H, 2 bohr off the centre of a cavity of radius 4, m = 1: a moment bootstrap for the energy, and which identities to add

An electron moves at distance a from a nucleus A of charge 1, fixed on the z axis at z = −1. Its distance from the point B on that axis at z = 1 is b, and a hard wall confines it to b ≤ 4. E is the lowest level with angular momentum 1 about the z axis. In atomic units
  H = −∇²/2 + V, with V = −1/a.
A large variational calculation gives E ≈ 0.226853 (computed). The task is to prove a lower bound without a basis set.

The configurations are |a − b| ≤ 2 ≤ a + b with b ≤ 4. Let c = (a² + b² − 4)/(2ab), the cosine of the angle between the directions to A and B. The lowest state is unique and has no nodes beyond those that its symmetry forces, so it is χ times a function of a and b, where χ = x + iy. As ∇²χ = 0, ∇²(χf) = χΔf, where Δf = ∇²f + 2∇χ·∇f/χ. Then
  |∇a|² = 1, |∇b|² = 1, ∇a·∇b = c, Δa = 4/a, Δb = 4/b.

Let ψ be the lowest state, ⟨X⟩ the mean of X with weight |ψ|², and g = ∇ ln(ψ/χ). For any function f, ⟨f(H − E)⟩ = 0, which after integrating by parts reads
  ⟨f|g|²/2 + f(V − E) − Δf/4⟩ = 0.
For any vector field Y, integrating by parts gives
  ⟨Y·g + div Y/2⟩ = 0,
where div includes the weight |χ|², so that div(h∇v) = ∇h·∇v + hΔv. Here Y and ∇f must stay bounded near the charges, have no jumps, and grow at most like a power, so that no boundary term is left. The bootstrap keeps a few of these identities, forgets that they come from a wave function, and allows any probability distribution of the configuration and of g that satisfies them. The bound is the lowest energy of any allowed distribution. An identity that this distribution already satisfies can't improve it alone. One that it violates may not either, if other distributions tie with it. To prove a bound, add the identities with multipliers, so that f and Y become sums. Completing the square in g gives
  ⟨f(V − E) − Δf/4 + div Y/2 − |Y|²/(2f)⟩ ≤ 0, provided that f ≥ 0.
So if the function in these brackets is nowhere negative with E₀ in place of E, then (E − E₀)⟨f⟩ ≥ 0, and E ≥ E₀. “Proved” means that this was verified rigorously for all configurations by Bernstein subdivision. Proved bounds are rounded down, and the gaps and their percentages come from the bounds and E as printed. Limits are for ε → 0⁺, and a vanishing probability can still add to a mean that is large there. The distributions are rounded, so they meet even the kept identities only to within about 3% of their terms.

Each round scans a list of 28 simple identities for single additions, taking each f with its matching Y. It also looks for groups, by adding all the identities up to some degree and, if they gain, dropping the least useful in turn. It sets aside additions that gain too little, are numerically doubtful, or would bring more than 6 new identities or 17 in all. Of the rest it keeps the one with the largest estimate of ln(old gap/new gap)/(n + 1), even if another has a better bound. Here n is the number of identities added, and the gap is to the computed E. Any other additions shown are picked afterwards, and only if their bounds are worse and don't nearly tie. The tests on the distributions also come afterwards, and play no part in the choice.

Start with (1), (2) and (3):
  (1) f = 1: ⟨|g|²⟩/2 − ⟨1/a⟩ − E = 0.
  (2) Y = ∇a: ⟨∇a·g⟩ + 2⟨1/a⟩ = 0.
  (3) Y = ∇b: ⟨∇b·g⟩ + 2⟨1/b⟩ = 0.
With f = 1 and Y = 0.5∇a, E ≥ −0.13 is proved, which leaves a gap of 0.36 to the computed E.
The allowed distribution with the lowest energy is about this one (computed), which no wave function has:
  probability 0.75 at a = 6, b = 4 (at the wall, on the axis, on the side of B), with g = −0.5∇a
  probability 0.25 at a = 2, b = 4 (at the wall, on the axis, on the side of A), with g = −0.5∇a

Round 1. Some of the candidate identities, tested on this distribution with E = −0.13:
  (4) Y = b∇b: ⟨b∇b·g⟩ + 5/2 = 0.
    Here the left side is −2.00 + 2.50 ≈ 0.50.
  (5) f = b²: ⟨b²|g|²⟩/2 − 5/2 − ⟨b²/a⟩ − E⟨b²⟩ = 0.
    Here the left side is 2.00 − 2.50 − 4.00 + 2.08 ≈ −2.42.
  (6) Y = b²∇b: ⟨b²∇b·g⟩ + 3⟨b⟩ = 0.
    Here the left side is −8.0 + 12.0 ≈ 4.0.
  (7) f = b: ⟨b|g|²⟩/2 − ⟨1/b⟩ − ⟨b/a⟩ − E⟨b⟩ = 0.
    Here the left side is 0.50 − 0.25 − 1.00 + 0.52 ≈ −0.23.
  (8) Y = b∇a: ⟨b∇a·g⟩ + 2⟨b/a⟩ + ⟨c⟩/2 = 0.
    Here the left side is −2.00 + 2.00 + 0.50 ≈ 0.50.
  (9) Y = b²∇a: ⟨b²∇a·g⟩ + 2⟨b²/a⟩ + ⟨bc⟩ = 0.
    Here the left side is −8.00 + 8.00 + 4.00 ≈ 4.00.
Adding identities to those kept so far would give (computed):
  (4): E ≥ −0.12
  (4), (7) and (8): E ≥ −0.01
  (5), (6) and (9): E ≥ 0.02
Keep (5), (6) and (9). Leaving one of them out would give, for example (computed):
  (5) and (6) alone: E ≥ −0.09
With f = 1 − 0.06b² and Y = (0.5 − 0.03b²)∇a + (0.01 + 0.002b²)∇b, E ≥ 0.01 is proved, which leaves a gap of 0.22.

Round 2. Some of the candidate identities:
  (10) Y = ab∇a: ⟨ab∇a·g⟩ + 5⟨b⟩/2 + ⟨ac⟩/2 = 0.
  (11) Y = a²∇a: ⟨a²∇a·g⟩ + 3⟨a⟩ = 0.
  (12) Y = a∇a: ⟨a∇a·g⟩ + 5/2 = 0.
  (13) Y = a∇b: ⟨a∇b·g⟩ + 2⟨a/b⟩ + ⟨c⟩/2 = 0.
Adding identities to those kept so far would give (computed):
  (10): E ≥ 0.022
  (11): E ≥ 0.020
  (12) and (13): E ≥ 0.061
  (13): no gain (meaning under about 1% of what is left to gain)
  (12): E ≥ 0.036
  (4), (7) and (8): E ≥ 0.037
Keep (12) and (13). With f = 1 − 0.059b² and Y = (0.498 − 0.02a − 0.026b²)∇a + (0.02 + 0.02a − 0.0006b²)∇b, E ≥ 0.055 is proved, which leaves a gap of 0.17.
The allowed distribution with the lowest energy is about this one (computed), which no wave function has:
  probability 0.592 at a = 2.12, b = 2.47 (on the side of A), with g = −0.464∇a − 0.092∇b
  probability 0.17 at a = 4.5, b = 2.5 (on the axis, on the side of B), with g = −0.389∇a − 0.168∇b
  probability 0.14 at a = 5, b = 4 (at the wall, on the side of B), with g = 0.32∇a − 1.97∇b
  probability 0.098 at a = 2, b = 4 (at the wall, on the axis, on the side of A), with g = −0.75∇a − 0.9∇b

Round 3. Some of the candidate identities, tested on this distribution with E = 0.055:
  (14) f = ab: ⟨ab|g|²⟩/2 − ⟨a/b⟩ − ⟨b/a⟩ − ⟨b⟩ − ⟨c⟩/2 − E⟨ab⟩ = 0.
    Here the left side is 5.74 − 1.04 − 1.09 − 2.84 − 0.39 − 0.47 ≈ −0.09.
  (10) as above.
    Here the left side is −8.18 + 7.10 + 1.20 ≈ 0.12.
  (15) Y = ab²∇a: ⟨ab²∇a·g⟩ + 5⟨b²⟩/2 + ⟨abc⟩ = 0.
    Here the left side is −28.7 + 21.2 + 7.2 ≈ −0.3.
  (16) f = ab²: ⟨ab²|g|²⟩/2 − 5⟨a⟩/2 − ⟨b²/a⟩ − ⟨b²⟩ − ⟨bc⟩ − E⟨ab²⟩ = 0.
    Here the left side is 21.8 − 7.3 − 3.2 − 8.5 − 2.3 − 1.5 ≈ −1.0.
  (8) as above.
    Here the left side is −2.49 + 2.18 + 0.39 ≈ 0.08.
  (4) as above.
    Here the left side is −2.38 + 2.50 ≈ 0.12.
  (7) as above.
    Here the left side is 1.59 − 0.37 − 1.09 − 0.16 ≈ −0.03.
Adding identities to those kept so far would give (computed):
  (8): E ≥ 0.064
  (4): E ≥ 0.068
  (4), (7) and (8): E ≥ 0.086
  (10), (14), (15) and (16): E ≥ 0.102
Keep (10), (14), (15) and (16). Leaving one of them out would give, for example (computed):
  (10), (14) and (15) alone: E ≥ 0.064
  (10), (14) and (16) alone: E ≥ 0.067
With f = 1 + 0.44ab − 0.054b² − 0.11ab² and Y = (0.915 − 0.48a + 0.5ab − 0.04b² − 0.1ab²)∇a + (0.29 + 0.09a − 0.02b²)∇b, E ≥ 0.099 is proved, which leaves a gap of 0.13.
One more round was tried, but did not end in a better proved bound.

With 12 identities, the gap is 36% of the first one.